Bosons with density-assisted hopping on the two-sublattice honeycomb lattice at filling 1

Each site of the infinite two-sublattice honeycomb lattice (every bond joins an A to a B) holds any number of bosons, n = b†b. An A site (1/2 of all) has 3 neighbours, and a B site has 3 neighbours.
H = −Σ_⟨ij⟩ K_ij + Σ u_i, with K_ij = b_i†b_j + (2/3)b_i†(n_i + n_j)b_j + h.c. and u = 15n(n − 1), to which B sites add 12n.
Bound e, the lowest energy per site at mean density ⟨n⟩ = 1.

Bounds and percentage ranges are rounded outwards (lower ends down, upper ends up). Gaps and other percentages come from the printed numbers.

Anderson's bound writes H as a sum of overlapping cluster Hamiltonians h, each at least its lowest level. A chemical potential handles the density: replacing u by v = u − 9.3n shifts e by −9.3. Each h conserves N = Σ n, so small N can be diagonalized (levels at or near the minimum are rounded down, to certified floors). For the tail of large N, h is bounded by a sum of one-site floors, since K_ij ≤ κ_i + κ_j with κ = (1/3)n + (4/3)n².
A bond, from A to B, has h = −K₁₂ + (1/3)v₁ + (1/3)v₂. On |0, 2⟩, |1, 1⟩, |2, 0⟩ it is [11.8, −(5/3)√2, 0; −(5/3)√2, −2.2, −(5/3)√2; 0, −(5/3)√2, 3.8]. For N = 0…2 the lowest levels are 0, −3.336, −3.3445. For whole n the floor is (11/3)n² − (253/30)n ≥ 3n − 8.2 on A and (11/3)n² − (133/30)n ≥ 3n − 113/30 on B, so h ≥ 3N − 359/30, which is at least −2.9667 from N = 3 on. So e ≥ 9.3 + 3/2 × (−3.3445) ≥ 4.283.

For the star of bonds around an A site, let h be 0.79u − 11.91n at the centre, plus the mean of 0.51u − 6.14n − 1.95K over its 3 neighbours. For N = 0…6 the lowest levels are 0, −12.016, −12.739, −13.157, −13.1638, −10.87, −7.572. For whole n the floor is 9.25n² − 24.41n ≥ 4n − 19.82 on the centre and (101/60)n² − (208/75)n ≥ 4n − 511/75 on each of 3 tips, so h ≥ 4N − 40.26, which is at least −12.26 from N = 7 on.
For the star of bonds around a B site, let h be 0.49u − 9.31n at the centre, plus the mean of 0.21u − 3.54n − 1.05K over its 3 neighbours. For N = 0…7 the lowest levels are 0, −3.583, −5.088, −6.444, −7.6257, −7.615, −7.23, −6.448, and none is below −5.047 from there to N = 11. For whole n the floor is 5.95n² − 11.13n ≥ 2n − 7.18 on the centre and (7/12)n² − (176/75)n ≥ 2n − 604/75 on each of 3 tips, so h ≥ 2N − 31.34, which is at least −7.34 from N = 12 on.
The stars add up to H with u replaced by u − 15.45n, so e ≥ 15.45 + 1/2 × (−13.1638) + 1/2 × (−7.6257) ≥ 5.055.

Trial states bound e from above. The best Gutzwiller product of one-site states that was found has probabilities P(0), P(1), … ≈ 0.012, 0.888, 0.098, 0.002, <0.001, … with |⟨b⟩| = 0.54 on A, and 0.122, 0.846, 0.032, <0.001, … with |⟨b⟩| = 0.56 on B. From its unrounded amplitudes, on-site energy 7.508 and hopping −1.697 give e ≤ 5.811. Products of clusters of 2 sites, holding 1/3 of the bonds, give 5.693. Those of 4 sites, holding 1/2 of the bonds, give 5.621. A pair gas starts from n = 1 everywhere, with energy 6. Exciting a bond to the normalized first-order correction to its two sites costs Δ = 630/29, with matrix element τ = 3.095. Let ψ be the square root of a distribution that excites disjoint bonds with weight y² each, y = 0.13. As ψ ≥ 0 and no off-diagonal element of H is positive, other hops can be dropped, and a bond that is excited with probability w adds at most w(Δ − 2τ/y). The monomer–dimer recursion gives w ≥ 0.01559. With 3/2 bonds per site that adds at most −0.605, so e ≤ 5.395.

In the table, a cluster's bonds first have equal weights within a class, each with its share of its ends. Then each u, n and bond gets its own weight. The chemical potential is optimized for every entry. Sectors up to the listed N are certified one by one, on symmetric states, which hold the lowest level by Perron–Frobenius. A double star is a bond and every bond that touches it. Gaps from the reweighted bounds to 5.395 are relative to T = 1.11, the size of the retained hopping energy in the pair gas.
clusters | sites | N ≤ | states in the largest sector | e ≥ (equal) | e ≥ (reweighted) | gap | seconds
bonds | 2 | 24 | 25 | 4.283 | 4.283 | 100% | 0.07
stars | 4, 4 | 12 | 102 | 4.922 | 5.056 | 31% | 0.6
double stars | 6 | 17 | 8316 | 5.011 | 5.125 | 24% | 3
hexagons | 6 | 11 | 784 | 4.975 | 4.975 | 38% | 0.2

Once averaged over the lattice's symmetries, a state has the same ⟨n⟩, ⟨u⟩ and ⟨K⟩ throughout each class, and reweighting exploits that. The optimum of the equally weighted double stars has these uncertified averages:
part | averages | its best share of the class's u or K
α: 1 B site of degree 3 | ⟨n⟩ = 0.92, ⟨u⟩ = 11.75 | 0.76
β: 1 A site of degree 3 | ⟨n⟩ = 1.08, ⟨u⟩ = 2.92 | 0.86
γ: 2 B sites of degree 1 | ⟨n⟩ = 0.96, ⟨u⟩ = 12.10 | 0.24
δ: 2 A sites of degree 1 | ⟨n⟩ = 1.04, ⟨u⟩ = 1.46 | 0.14
1 bond α–β | ⟨K⟩ = 1.15 | 0.35
2 bonds β–γ | ⟨K⟩ = 1.54 | 0.37
2 bonds α–δ | ⟨K⟩ = 1.39 | 0.28
After reweighting, ⟨u⟩ = 11.91 on B sites, ⟨u⟩ = 2.48 on A sites and ⟨K⟩ = 1.38 on bonds. Leaving the weights of n, of u or of the bonds unoptimized gives 5.081, 5.061 or 5.072. With all weights free, also making equivalent sites agree on every P(n) up to n = 4 adds nothing visible. At the reweighted optimum (5.125) the 6-site cluster has N = 6. Thus 5.125 ≤ e ≤ 5.395, and the Gutzwiller bound is too high by 37% to 62% of T.

With the hopping scaled by s, using reweighted stars:
s | e ≥ | Gutzwiller e ≤ | its largest |⟨b⟩|
1/4 | 5.955 | 6.000 | 0
1/2 | 5.804 | 6.000 | 0
3/4 | 5.516 | 6.000 | 0
5/4 | 4.413 | 5.227 | 0.71
As e is concave in s, the true hopping energy at s = 1 is at least (4.413 − 5.395)/0.25 = −3.928 and at most (5.395 − 5.804)/0.5 = −0.818.